Sharing out the kinetic energy in HeH₂³⁺ as a bent triatomic

Nuclei 1–3, of charges 2, 1, 1, are fixed in the xy plane with R₁₂ = 2, R₂₃ = 2 and an angle of 90° at 2, which the x axis bisects. An electron in ℝ³, at distances r₁, r₂, r₃ from them, has H = −½Δ − 2/r₁ − 1/r₂ − 1/r₃ in atomic units. How well do fragments of fewer than 3 nuclei bound its ground energy E from below?

Bounds are rounded outwards (lower ones down, upper ones up). Gaps, and the percentages of them closed, come from the printed bounds.

The point group is Cs, and no two sites are equivalent. The distances are
site | to 1 | to 2 | to 3
1 | 0 | 2 | 2.83
2 | 2 | 0 | 2
3 | 2.83 | 2 | 0

If H is an average of Hamiltonians with charges on fewer sites, E is at least the average of their ground energies, since H's ground state is a trial state for each of these fragments. Single atoms do best with charge 4 each and the weights 1/2, 1/4 and 1/4, which gives E ≥ −8. For more sites, a search with linear programs picks weights, and charges in steps of 0.25. Pairs are certified in spheroidal coordinates.

With nearest-neighbour pairs:
−½Δ − 3/r₁ − 1/r₂ (sites 2 apart) ≥ −5.003, weight 2/3
−½Δ − 1/r₂ − 3/r₃ (sites 2 apart) ≥ −5.003, weight 1/3
The charges add up: (2/3)(3) = 2 on {1}; (2/3)(1) + (1/3)(1) = 1 on {2}; (1/3)(3) = 1 on {3}. So E ≥ −(2/3)(5.003) − (1/3)(5.003) ≥ −5.003.

With all pairs:
−½Δ − 2/r₁ − 2/r₂ (sites 2 apart) ≥ −3.185, weight 1/2
−½Δ − 2/r₁ − 2/r₃ (sites 2.83 apart) ≥ −2.769, weight 1/2
The charges add up: (1/2)(2) + (1/2)(2) = 2 on {1}; (1/2)(2) = 1 on {2}; (1/2)(2) = 1 on {3}. So E ≥ −(1/2)(3.185) − (1/2)(2.769) ≥ −2.977.

All 3 nuclei together, with 12 Sturmian shells each, give −2.890 ≤ E ≤ −2.859 in 1.9 s. Gaps are measured from −2.859.
fragments | site sets tried | lower | gap/(−E) | previous gap closed | added time
atoms | 3 | −8 | 180% | – | –
nearest-neighbour pairs | 2 | −5.003 | 75% | 58% | 0.4 s
all pairs | 3 | −2.977 | 4.1% | 94% | 0.2 s

By weight, the chosen pairs are 2.42 apart, against 2.28 over all 3 pairs. Searching again without one pair takes −2.977 to −5.003 for {1,3} and −4.855 for {1,2}. The pair bound lets each fragment choose its own state, with these uncertified moments:
state | ⟨−½Δ⟩ | ⟨1/r⟩ at 1 | ⟨1/r⟩ at 2 | ⟨1/r⟩ at 3
{1,2}, charges 2, 2 | 1.75 | 1.23 | 1.23 | –
{1,3}, charges 2, 2 | 1.81 | 1.14 | – | 1.14
all 3 | 1.9 | 1.94 | 0.546 | 0.371

The nuclei repel by at least 2.207, so the −2.977 from all pairs, unlike the atoms' bound, puts this geometry above −2, the energy of He⁺ and 2 distant bare nuclei.